Bounds from closed walks for the Hubbard model on a chain with four-rings and five sites per cell at n = 1

Spin-½ electrons move on an infinite one-dimensional lattice with sites A, B, C, D and E in each cell. Each cell's bonds, with the far end's cell offset in brackets, are of three types:
  α: A–D, with t = 1
  β: B–C, C–E, C–B(1), C–E(1), with t = 1
  γ: C–D, with t = 2
Coordination numbers are 1 for A, 2 for B, D and E, and 5 for C.

  H = −Σ_bonds t T_ij + Σ_sites U d_i,

with T_ij = Σ_σ (c†_iσ c_jσ + h.c.), n_i = n_i↑ + n_i↓ and d_i = n_i↑ n_i↓. Here U = 6. There is n = 1 electron per site, and e is the ground-state energy per site. What do closed walks prove about e and ⟨d⟩?

Bounds are rounded outwards (lower ones down, upper ones up). Gaps come from the printed bounds, as does the percentage after “at least”, which is rounded down.

The Langer–Mattis bound. The lattice is bipartite, with A and C on one side and B, D and E on the other, so averaging over particle–hole conjugation makes every ⟨n_iσ⟩ = ½. Then b_iσ = (2n_i,−σ − 1)c_iσ has {b, b†} = 1 and ⟨{c, b†}⟩ = 0, so c and b obey Pauli's principle as two orbitals would. Since d = (c†b + b†c)/4 + n_σ/2, H is quadratic in them apart from U/4 per site, and a level ε of the hopping matrix gives the block [[ε, 0.75], [0.75, 0]] for each spin. Filling the negative levels gives
  e ≥ 1.5 − avg √(ε² + 2.25),
where avg is the mean over that matrix's spectrum. The Fermi sea in a staggered magnetic field ±Δ has ⟨d_i⟩ = ¼ − m_i², m_i being its staggered shift of ⟨n_i↑⟩. With |U|m² ≥ 2Δm − Δ²/|U|,
  e ≤ 1.5 + Δ²/6 − avg √(ε² + Δ²).

At wave number k the levels solve ε⁵ − (9 + 4 cos k)ε³ + (4 + 4 cos k)ε = 0. Let w count the walks of j steps to each site, weighted by the product of their t. Then Σw², averaged over the start, is M_2j = avg ε^2j.
  From A, by j:
    1: 1 on D. Σw² = 1.
    2: 2 on C; 1 on A. Σw² = 5.
    3: 5 on D; 2 on B, E, B(1), E(1). Σw² = 41.
    4: 18 on C; 5 on A; 4 on C(−1), C(1). Σw² = 381.
    5: 41 on D; 22 on B, E, B(1), E(1); 8 on D(−1), D(1); 4 on B(−1), E(−1), B(2), E(2). Σw² = 3809.
    6: 170 on C; 68 on C(−1), C(1); 41 on A; 8 on C(−2), A(−1), A(1), C(2). Σw² = 40085.
  From B (and likewise E), by j:
    1: 1 on C(−1), C. Σw² = 2.
    2: 2 on D(−1), B, D, E; 1 on B(−1), E(−1), B(1), E(1). Σw² = 20.
    3: 10 on C(−1), C; 2 on C(−2), A(−1), A, C(1). Σw² = 216.
    4: 22 on D(−1), D; 20 on B, E; 12 on B(−1), E(−1), B(1), E(1); 4 on D(−2), D(1); 2 on B(−2), E(−2), B(2), E(2). Σw² = 2392.
    5: 108 on C(−1), C; 36 on C(−2), C(1); 22 on A(−1), A; 4 on C(−3), A(−2), A(1), C(2). Σw² = 26952.
  From C, by j:
    1: 2 on D; 1 on B, E, B(1), E(1). Σw² = 8.
    2: 8 on C; 2 on C(−1), A, C(1). Σw² = 76.
    3: 18 on D; 10 on B, E, B(1), E(1); 4 on D(−1), D(1); 2 on B(−1), E(−1), B(2), E(2). Σw² = 772.
    4: 76 on C; 32 on C(−1), C(1); 18 on A; 4 on C(−2), A(−1), A(1), C(2). Σw² = 8212.
    5: 170 on D; 108 on B, E, B(1), E(1); 68 on D(−1), D(1); 36 on B(−1), E(−1), B(2), E(2); 8 on D(−2), D(2); 4 on B(−2), E(−2), B(3), E(3). Σw² = 90180.
  From D, by j:
    1: 2 on C; 1 on A. Σw² = 5.
    2: 5 on D; 2 on B, E, B(1), E(1). Σw² = 41.
    3: 18 on C; 5 on A; 4 on C(−1), C(1). Σw² = 381.
    4: 41 on D; 22 on B, E, B(1), E(1); 8 on D(−1), D(1); 4 on B(−1), E(−1), B(2), E(2). Σw² = 3809.
    5: 170 on C; 68 on C(−1), C(1); 41 on A; 8 on C(−2), A(−1), A(1), C(2). Σw² = 40085.
    6: 381 on D; 238 on B, E, B(1), E(1); 144 on D(−1), D(1); 76 on B(−1), E(−1), B(2), E(2); 16 on D(−2), D(2); 8 on B(−2), E(−2), B(3), E(3). Σw² = 437081.
Carried on to j = 6, this gives M_2 = (1 + 2 × 2 + 8 + 5)/5 = 3.6, M_4 = (5 + 2 × 20 + 76 + 41)/5 = 32.4, M_6 = (41 + 2 × 216 + 772 + 381)/5 = 325.2, M_8 = (381 + 2 × 2392 + 8212 + 3809)/5 = 3437.2, M_10 = 37595.6 and M_12 = 420982.8.

In x = ε², the square root has negative even derivatives and positive odd ones. So Gauss's quadrature overestimates its mean, and Radau's, with an extra node at x = 0, underestimates it.
  One Gauss node, at M_2: e ≥ 1.5 − √(3.6 + 2.25) ≥ −0.9187.
  One Radau node, at M_4/M_2 = 9 with weight M_2²/M_4 = 0.4, and Δ = 2.6: 1.5 + 169/150 − (0.6) × 2.6 − (0.4)√(9 + 6.76) gives e ≤ −0.5212.
More nodes are zeros of the orthogonal polynomials P_(j+1) = εP_j − a_j P_(j−1), with a_j = 3.6, 5.4, 140/81, 2530/567, 2502/805, 884758/527505. An equation with ≈ has rounded coefficients, and the nodes solve the exact one. Each sum is of weight × square root, and its bound is certified from unrounded values.
  Gauss, to M_6: 81x² − 869x + 504 = 0 at 0.61526 and 10.11313; 0.68575 × 1.69271 + 0.31425 × 3.51612 ≈ 2.26572, so e ≥ −0.7658.
  Radau, to M_8, Δ = 2.6: 21x² − 319x + 974 = 0 at 4.23270 and 10.95778; 0.51951 × 2.60000 + 0.24760 × 3.31552 + 0.23289 × 4.20925 ≈ 3.15194, so e ≤ −0.5252.
  Gauss, to M_10: 1035x³ − 18939x² + 82516x − 20016 = 0 at 0.257585, 6.512377 and 11.528588; 0.603296 × 1.583536 + 0.225038 × 2.960131 + 0.171666 × 3.711952 ≈ 2.258699, so e ≥ −0.7587.
  Radau, to M_12, Δ = 2.6: x³ − 19.976x² + 105.2x − 97.132 ≈ 0 at 1.16659, 7.12746 and 11.68175; 0.41607 × 2.60000 + 0.21228 × 2.81542 + 0.21720 × 3.72659 + 0.15445 × 4.29439 ≈ 3.15212, so e ≤ −0.5254.
Walks of 16 steps give −0.7585 ≤ e ≤ −0.5254, and of 24 or 32 steps give −0.7584 ≤ e ≤ −0.5254, in <0.1 s. By Radau's rule the lower formula is at most −0.7583.

Anderson's bound instead spreads one cell of H − μN over equivalent terms of an operator h on the sites A0 C0 D0 B1 C1 E1, numbered from 1, and takes its lowest level over all particle numbers. Sites are named by position, so B1 is site B of cell 1. The best weights, at μ = 3, round to
  h = −T_13 − 2.87(T_24 + T_26)/2 − 1.13(T_45 + T_56)/2 − 2 T_23 + 6 d_1 + 12(d_4 + d_6)/2 + 6.59 d_2 − 0.59 d_5 + 6 d_3 − 3 n_1 − 6(n_4 + n_6)/2 − 3.3 n_2 + 0.3 n_5 − 3 n_3.
With 0, 1, 2, … electrons the lowest levels are about 0.00, −6.11, −10.98, −14.30, −16.89, −18.695, −18.692, −18.686, −16.88, −14.29, −10.97, −6.10, 0.00. The proved minimum gives e ≥ [−18.6950 + 3 × 5]/5 = −0.7390. A separate certificate, not shown, has less rounded coefficients, and its own minimum over all particle numbers gives −0.7384.
Below, U varies, and the best bounds' gap is relative to |upper bound|.
U | Langer–Mattis | cluster | upper bound | gap
1.5 | −1.1552 | −1.2646 | −1.0612 | 8.9%
3 | −0.9876 | −1.0425 | −0.8158 | 21%
6 | −0.7584 | −0.7384 | −0.5254 | 41%
12 | −0.4998 | −0.4392 | −0.2892 | 52%
24 | −0.2835 | −0.2336 | −0.1485 | 57%
The cluster is better at U = 6, 12 and 24. At large U the two formulas tend to −7.2/|U| and −3.6/|U|.

At U = 6, a matrix-product state of bond dimension 100 improves the upper bound to −0.6232, so at least 41% of the gap between the two 32-step bounds lies on the upper side. Thus −0.7384 ≤ e ≤ −0.6232. The lower bound comes from the separate certificate for the cluster. Since e is concave in U with slope ⟨d⟩, the chord to U = 12 gives ⟨d⟩ ≥ (−0.4392 + 0.6232)/6 ≥ 0.030, and that to U = 1.5 gives ⟨d⟩ ≤ (−0.6232 + 1.1552)/4.5 ≤ 0.119. Uncertified, the lower formula's slope is 0.061, and the best trial state has 0.068.